Quantum bond vibrations in a C₂₀H₁₄ skeleton with three six-membered rings and one eight-membered ring

In a Su–Schrieffer–Heeger model without Coulomb terms, 20 π electrons in all, each of spin ½, move on 20 carbon atoms, bonded along 1–2–3–4–5–6–1, 3–10–9–8–7–4, 7–16–17–18–19–20–15–16, 8–11–12–13–14–15. The one-electron matrix h has −t on each of the 23 bonds, and each t is the coordinate of its own untruncated oscillator, with the potential (t − 1)²/κ and the quantum ω. In units of an unstrained bond's hopping, κ = 0.8 and ω = 0.1. Enclose the ground energy E, counted from the free oscillators' zero-point energy.

Bounds are rounded outwards (lower ones down, upper ones up), and both terms of a bond's energy are rounded so as to lower it. The tables' gaps come from the printed numbers.

At t = 1, det(x + h) = (x − 1)²(x + 1)²(x² − 2)(x¹⁴ − 19x¹² + 140x¹⁰ − 506x⁸ + 928x⁶ − 791x⁴ + 231x² − 8). The occupied Hückel levels are −2.486, −2.149, −1.846, −1.620, −1.414, −1.285, −1.000, −1.000, −0.690, −0.200, which before rounding give −27.381. A Lewis structure that doubles 1–2, 3–10, 4–7, 5–6, 8–9, 11–12, 13–14, 15–20, 16–17, 18–19, at t = 1.8, gives E ≤ −10·2.8 = −28.

At any geometry the electrons' energy is at least −tr|X|, with X = h − μ, and tr|X| ≤ tr(A + XA⁻¹X)/2 for every matrix A > 0. That is quadratic in the t's, so H lies above a set of softened harmonic oscillators. For μ = 0 and a diagonal A, each atom adds −A/2. A bond gains −ct², with c the mean of 1/A on its two atoms, and its ground energy is −c/(1 − κc) + (ω/2)(√(1 − κc) − 1).
A = 2.3, as in McClelland's bound, gives E ≥ −20·1.15 − 23(0.6667 + 0.0097) = −38.5572. Better, take A = 2.2 on the 14 atoms with two bonds and 2.6 on the six atoms with three bonds:
ten bonds of type 2–2: c = 5/11, 1 − κc = 7/11, energy −0.7143 − 0.0102
eight bonds of type 2–3: c = 60/143, 1 − κc = 95/143, energy −0.6316 − 0.0093
five bonds of type 3–3: c = 5/13, 1 − κc = 9/13, energy −0.5556 − 0.0084
So E ≥ −(14·2.2 + 6·2.6)/2 − 10·0.7245 − 8·0.6409 − 5·0.564 = −38.3922.

From above, relaxing the bonds to t = 1 + κp, with p the bond order, moves the levels to −3.59, −3.18, −2.74, −2.43, −2.09, −1.89, −1.53, −1.45, −1.13, −0.56, at an elastic cost of 6.932. From the unrounded levels, that determinant gives E ≤ −34.238, and mixing in states with one phonon and one electron–hole pair gives E ≤ −34.316 (40 ms). The unrounded levels' HOMO–LUMO gap goes from 0.399 to 1.111. The tables give upper minus lower bound relative to the upper bound's gain over Hückel, here 6.935. The choice A = |X|, with μ at the Fermi level, makes the inequality exact at one geometry. At the relaxed one its diagonal is 2.02, 1.97, 2.30, 2.29, 1.97, 2.03, 2.15, 2.24, 1.99, 1.95, 1.91, 1.96, 1.96, 1.91, 2.26, 2.24, 1.99, 2.02, 2.02, 1.98. The first two rows are worked above, and each later bound is a separate certificate with a full matrix A.
A | E ≥ | gap
a number | −38.5572 | 61%
by number of bonds | −38.3922 | 59%
|X| with every t ≈ 1.47 | no bound: the oscillators are unstable | undefined
|X| at the relaxed geometry | −34.592 | 4.0%
optimized (8 ms) | −34.587 | 3.9%

At the relaxed geometry the comparison potential touches the true one and is convex, so for classical nuclei that geometry is the global minimum (to 10⁻⁶ in energy). The optimized A leaves frequencies of 0.47 to 0.83 times ω. Against the determinant it loses 0.349, 1.5% of that in the potential's minimum and 98.5% in zero-point energy, while the phonon admixture gains 0.078. Uncertified:
bonds | Hückel p | relaxed t | mean t in the lower bound
1–2, 5–6 | 0.72 | 1.60 | 1.59
1–6 | 0.60 | 1.45 | 1.45
2–3, 4–5 | 0.56 | 1.43 | 1.43
3–4 | 0.51 | 1.43 | 1.43
3–10 | 0.55 | 1.43 | 1.42
4–7 | 0.54 | 1.42 | 1.42
7–8 | 0.61 | 1.53 | 1.50
7–16 | 0.36 | 1.24 | 1.26
8–9 | 0.57 | 1.45 | 1.44
8–11 | 0.40 | 1.27 | 1.29
9–10 | 0.71 | 1.60 | 1.59
11–12 | 0.81 | 1.70 | 1.67
12–13 | 0.46 | 1.29 | 1.31
13–14 | 0.81 | 1.70 | 1.68
14–15 | 0.40 | 1.26 | 1.28
15–16 | 0.56 | 1.47 | 1.45
15–20 | 0.63 | 1.52 | 1.51
16–17 | 0.65 | 1.53 | 1.52
17–18, 19–20 | 0.64 | 1.52 | 1.52
18–19 | 0.67 | 1.54 | 1.53

one change | range of relaxed t | E ≥, relaxed A | E ≥, optimized A | E ≤ | gap
ω = 0.03 | as above | −34.345 | −34.344 | −34.262 | 1.2%
ω = 0.3 | as above | −35.299 | −35.253 | −34.451 | 11%
ω = 0.5 | as above | −36.006 | −35.885 | −34.566 | 18%
ω = 1 | as above | −37.773 | −37.357 | −34.795 | 35%
κ = 0.1 | 1.03 to 1.08 | −28.293 | −28.293 | −28.243 | 5.8%
κ = 0.2 | 1.07 to 1.17 | −29.200 | −29.198 | −29.107 | 5.3%
κ = 0.3 | 1.10 to 1.25 | −30.103 | −30.100 | −29.972 | 4.9%
κ = 1.2 | 1.34 to 2.08 | −38.180 | −38.173 | −37.819 | 3.4%
κ = 1.5 | 1.41 to 2.38 | −40.877 | −40.869 | −40.461 | 3.1%